Bounds without integrals for a linear rotor in an axial field

(a) A linear rotor has H = L² + V with V = cos θ − 16 cos²θ, in units of its rotational constant. E₀ is its lowest energy with L_z = 1. Enclose E₀ between the extremes of local energies.
(b) As in (a), with V = 2 cos θ − 16 cos²θ.
(c) As in (a), with V = 4 cos θ − 16 cos²θ.

Bounds are rounded outwards (lower ones down, upper ones up). Gaps and percentages come from the rounded numbers as printed.

(a) Writing ψ = f(θ) sin θ e^(iϕ) turns H into −∇² + V on f, where ∇²f = f″ + 3f′ cot θ, with weight sin³θ, and V gains the constant 2. With c = cos θ ∈ [−1, 1] and the constant 2 included, V = −16c² + c + 2.

The positive function φ = exp(−∫W dθ) has the local energy U = Hφ/φ = V + div W − W², where div W = W′ + 3W cot θ. Barta's inequality gives E₀ ≥ inf U. If φ has finite energy, its energy is an average of U, so E₀ ≤ sup U too.

With W = ac sin θ, U = a²c⁴ + (−a² + 5a − 16)c² + c + 2 − a, and inf U is largest near a = 3.24. For W = 3c sin θ,
  div W = 15c² − 3 and W² = 9c² − 9c⁴
  U = 9c⁴ − 10c² + c − 1
  U + 23/5 = 9c⁴ − 10c² + c + 18/5 = 9(c² − 7/12)² + (1/2)(c + 1)² + 3/80 ≥ 0
so E₀ ≥ −23/5 = −4.6.

The same form can make sup U small instead. For W = 3c sin θ,
  div W = 15c² − 3 and W² = 9c² − 9c⁴
  U = 9c⁴ − 10c² + c − 1
  −3/4 − U = −9c⁴ + 10c² − c + 1/4 = (c − 1/2)² + 9c²(c + 1)(1 − c) ≥ 0
so E₀ ≤ −3/4 = −0.75. Here φ is smooth and bounded.

With W = (kc² + bc + a) sin θ, U = k²c⁶ + 2bkc⁵ + (2ak + b² − k²)c⁴ + (2ab − 2bk + 6k)c³ + (a² − 2ak − b² + 5b − 16)c² + (−2ab + 4a − 2k + 1)c − a² − b + 2, and inf U is largest near a = −0.639, b = 3.17 and k = 0.805. For W = (4c²/5 + 16c/5 − 3/5) sin θ,
  div W = 24c³/5 + 16c² − 4c − 16/5 and W² = −16c⁶/25 − 128c⁵/25 − 216c⁴/25 + 224c³/25 + 223c²/25 − 96c/25 + 9/25
  U = 16c⁶/25 + 128c⁵/25 + 216c⁴/25 − 104c³/25 − 223c²/25 + 21c/25 − 39/25
  U + 39/10 = (c + 3/4)²[(c − 2/3)²[(c + 1)(16c/25 + 328/75) + 31/15] + 2(c − 4/5)² + (277/17100 − c/675)] + (867/7600)(c − 3/34)² ≥ 0
so E₀ ≥ −39/10 = −3.9.

The same form can make sup U small instead. For W = (13c²/20 + 17c/10 − 19/10) sin θ,
  div W = 39c³/10 + 17c²/2 − 89c/10 − 17/10 and W² = −169c⁶/400 − 221c⁵/100 + c⁴/400 + 867c³/100 − 319c²/100 − 323c/50 + 361/100
  U = 169c⁶/400 + 221c⁵/100 − c⁴/400 − 477c³/100 − 431c²/100 − 36c/25 − 331/100
  −37/12 − U = (c + 4/5)²[(c + 1/5)²[(1 − c)(169c/400 + 143/80) + 15027/10000] + (633c/5000 + 26499/125000)] + (146c/78125 + 317/46875) ≥ 0
so E₀ ≤ −37/12 < −3.08. Here φ is smooth and bounded.

So −3.90 ≤ E₀ ≤ −3.08, a gap of 5.9% of the height above the bottom of the well (13.8). Numerically (uncertified) E₀ ≈ −3.231. On the same scale the lower bounds −4.60 and −3.90 miss it by 9.9% and 4.8%, and the upper bounds −0.75 and −3.08 by 18% and 1.1%.

(b) With c = cos θ ∈ [−1, 1] and the constant 2 included, V = −16c² + 2c + 2.

With W = (bc + a) sin θ, U = b²c⁴ + 2abc³ + (a² − b² + 5b − 16)c² + (−2ab + 4a + 2)c − a² − b + 2, and inf U is largest near a = −0.777 and b = 2.59. For W = (8c/3 − 2/3) sin θ,
  div W = 40c²/3 − 8c/3 − 8/3 and W² = −64c⁴/9 + 32c³/9 + 20c²/3 − 32c/9 + 4/9
  U = 64c⁴/9 − 32c³/9 − 28c²/3 + 26c/9 − 10/9
  U + 29/6 = 64c⁴/9 − 32c³/9 − 28c²/3 + 26c/9 + 67/18 = (64/9)(c² − c/4 − 7/10)² + (8/45)(c + 9/8)² + 23/1800 ≥ 0
so E₀ ≥ −29/6 > −4.84.

The same form can make sup U small instead. For W = (7c/12 − 5/2) sin θ,
  div W = 35c²/12 − 10c − 7/12 and W² = −49c⁴/144 + 35c³/12 − 851c²/144 − 35c/12 + 25/4
  U = 49c⁴/144 − 35c³/12 − 1033c²/144 − 61c/12 − 29/6
  −11/3 − U = (c + 1)[(c + 2/3)²(739/432 − 49c/144) + 2(c + 193/432)² + 671/93312] ≥ 0
so E₀ ≤ −11/3 < −3.66. Here φ is smooth and bounded.

So −4.84 ≤ E₀ ≤ −3.66, a gap of 8.3% of the height above the bottom of the well (14.2). Numerically (uncertified) E₀ ≈ −3.822. On the same scale the lower bound misses it by 7.2%, and the upper by 1.1%.

(c) With c = cos θ ∈ [−1, 1] and the constant 2 included, V = −16c² + 4c + 2.

With W = (bc + a) sin θ, U = b²c⁴ + 2abc³ + (a² − b² + 5b − 16)c² + (−2ab + 4a + 4)c − a² − b + 2, and inf U is largest near a = −1.23 and b = 2.24. For W = (5c/2 − 1) sin θ,
  div W = 25c²/2 − 4c − 5/2 and W² = −25c⁴/4 + 5c³ + 21c²/4 − 5c + 1
  U = 25c⁴/4 − 5c³ − 35c²/4 + 5c − 3/2
  U + 49/8 = 25c⁴/4 − 5c³ − 35c²/4 + 5c + 37/8 = (25/4)(c² − 2c/5 − 5/6)² + (2/3)(c + 5/8)² + 7/288 ≥ 0
so E₀ ≥ −49/8 > −6.13.

The same form can make sup U small instead. For W = (7c/15 − 83/30) sin θ,
  div W = 7c²/3 − 166c/15 − 7/15 and W² = −49c⁴/225 + 581c³/225 − 2231c²/300 − 581c/225 + 6889/900
  U = 49c⁴/225 − 581c³/225 − 623c²/100 − 1009c/225 − 5509/900
  −76/15 − U = (c + 1)[(c + 1/2)²(1981/900 − 49c/225) + (49/60)(c + 11/14)²] ≥ 0
so E₀ ≤ −76/15 < −5.06. Here φ is smooth and bounded.

So −6.13 ≤ E₀ ≤ −5.06, a gap of 7.2% of the height above the bottom of the well (14.8). Numerically (uncertified) E₀ ≈ −5.156. On the same scale the lower bound misses it by 6.6%, and the upper by 0.65%.